How much charge puts ClH¹⁷⁺'s 1sσ level at −175.78125?

An electron in ℝ³ has H = −½Δ − λ(17/r_A + 1/r_B) in atomic units, with A and B fixed 0.08 apart. 1sσ is the lowest level with axial angular momentum 0. We enclose the coupling λ at which its energy is −175.78125.

Bounds are rounded outwards (lower ones down, upper ones up), and the denominator ⟨P·WP⟩ is rounded down. Gaps come from the printed bounds.

Put ξ = (r_A+r_B)/0.08, η = (r_B−r_A)/0.08 and ψ = e^(−0.75ξ)P(ξ,η). Times 2r_Ar_B, the equation becomes LP = λWP, with W = 1.44ξ + 1.28η ≥ 0.16 and
LP = −(ξ²−1)(P_ξξ − 1.5P_ξ) − 2ξ(P_ξ − 0.75P) − (1−η²)(P_ηη − 0.5625P) + 2ηP_η.
L is symmetric for the weight e^(−1.5ξ), under which ξ and η are independent, with ⟨ξ⟩ = 5/3, ⟨ξ²⟩ = 29/9, ⟨η²⟩ = 1/3, ⟨η⁴⟩ = 1/5, ⟨η⁶⟩ = 1/7, ⟨η⁸⟩ = 1/9 and ⟨η¹⁰⟩ = 1/11.

λ is the lowest eigenvalue of this problem, and Temple's bound needs a floor ρ under the second. The values of 1/λ are the eigenvalues of the attraction relative to −½Δ + 175.78125. For one charge Z they are (4/75)Z times 1 (once), 1/2, 1/3, …, from hydrogen's levels at m = 0. By Weyl's inequality, the sum's second is at most A's second plus B's first. So 1/λ₂ ≤ (68/75)(1/2) + (4/75)(1), and ρ = 75/38 will do. Adding the two top ones already gives λ ≥ 25/24.

L acts as
L(1) = 0.5625 + 1.5ξ − 0.5625η²,
L(η) = 2.5625η + 1.5ξη − 0.5625η³,
L(η²) = −2 + 6.5625η² + 1.5ξη² − 0.5625η⁴,
L(η³) = −6η + 12.5625η³ + 1.5ξη³ − 0.5625η⁵,
so P = 30 + 21η + 8η² + 2η³ has LP = 0.875 + 45ξ + 41.8125η + 31.5ξη + 35.625η² + 12ξη² + 13.3125η³ + 3ξη³ − 4.5η⁴ − 1.125η⁵ and WP = 43.2ξ + 38.4η + 30.24ξη + 26.88η² + 11.52ξη² + 10.24η³ + 2.88ξη³ + 2.56η⁴.
Then ⟨P·LP⟩/⟨P·WP⟩ ≈ 3868.123/3629.398, the mean, is between 1.06577 and 1.06578, so λ ≤ 1.06578. The residual f = LP − 1.07WP is
0.875 − 1.224ξ + 0.7245η − 0.8568ξη + 6.8634η² − 0.3264ξη² + 2.3557η³ − 0.0816ξη³ − 7.2392η⁴ − 1.125η⁵.
Averaged over η, f² is about 4.227 − 5.614ξ + 2.059ξ², and its exact coefficients give ⟨f²⟩ ≤ 1.51. The variance is at most ⟨f²/W⟩/⟨P·WP⟩, and W ≥ 0.16 puts that under 1.51/(0.16×3629.398) ≤ 0.00261. Temple's bound, mean − variance/(ρ − mean), is λ ≥ 1.06577 − 0.00261/(75/38 − 1.06578) ≥ 1.0628.

Goerisch's device recovers what W ≥ 0.16 wastes: for any polynomial w, ⟨f²/W⟩ ≤ 2⟨fw⟩ − ⟨Ww²⟩ + ⟨(f−Ww)²⟩/0.16. From 9.44 at w = 0, the best w of degrees (0,1) in ξ and η gives 5.80 (λ ≥ 1.06400), (1,2) gives 2.89 (λ ≥ 1.06489), (1,4) gives 1.29 (λ ≥ 1.06537), (2,6) gives 0.746 (λ ≥ 1.06554) and (4,8) gives 0.593 (λ ≥ 1.06559).

At w = 0, dropping any term but the 30 from 30 + 21η + 8η² + 2η³ leaves only λ ≤ 1.19 without 21η, [0.57, 1.08] without 8η² and [1.036, 1.067] without 2η³.

Lehmann's method maximizes Temple's bound over all P of given degrees in ξ and η, still with ρ = 75/38. The small w has the same degrees as P, and the large w, which the gap refers to, one more in ξ and two more in η. Each row raises whichever degree turns out to help more.
degrees | λ ≥ (small w) | λ ≥ (large w) | λ ≤ | gap/λ | time
(0,0) | none | 0.745 | 1.198 | 43% | 1 ms
(0,1) | 0.858 | 1.041 | 1.076 | 3.3% | 2 ms
(0,2) | 1.0519 | 1.0636 | 1.0661 | 0.23% | 3 ms
(0,3) | 1.06429 | 1.06548 | 1.06576 | 0.026% | 4 ms
(1,3) | 1.065420 | 1.065638 | 1.065723 | 0.0080% | 10 ms
(1,4) | 1.065572 | 1.065680 | 1.065719 | 0.0037% | 20 ms
(2,4) | 1.0656860 | 1.0657073 | 1.0657161 | 0.00083% | 40 ms
(3,4) | 1.0657072 | 1.0657131 | 1.0657159 | 0.00026% | 70 ms
(4,4) | 1.0657118 | 1.0657146 | 1.0657158 | 0.00011% | 0.1 s

By scaling, charges 17 and 1 at the distance 0.08λ have the energy (−175.78125)/λ². By the virial theorem, distance times energy falls as they part, so ClH¹⁷⁺ at 0.08 has 1sσ above (−175.78125)/1.065714 ≥ −165.0.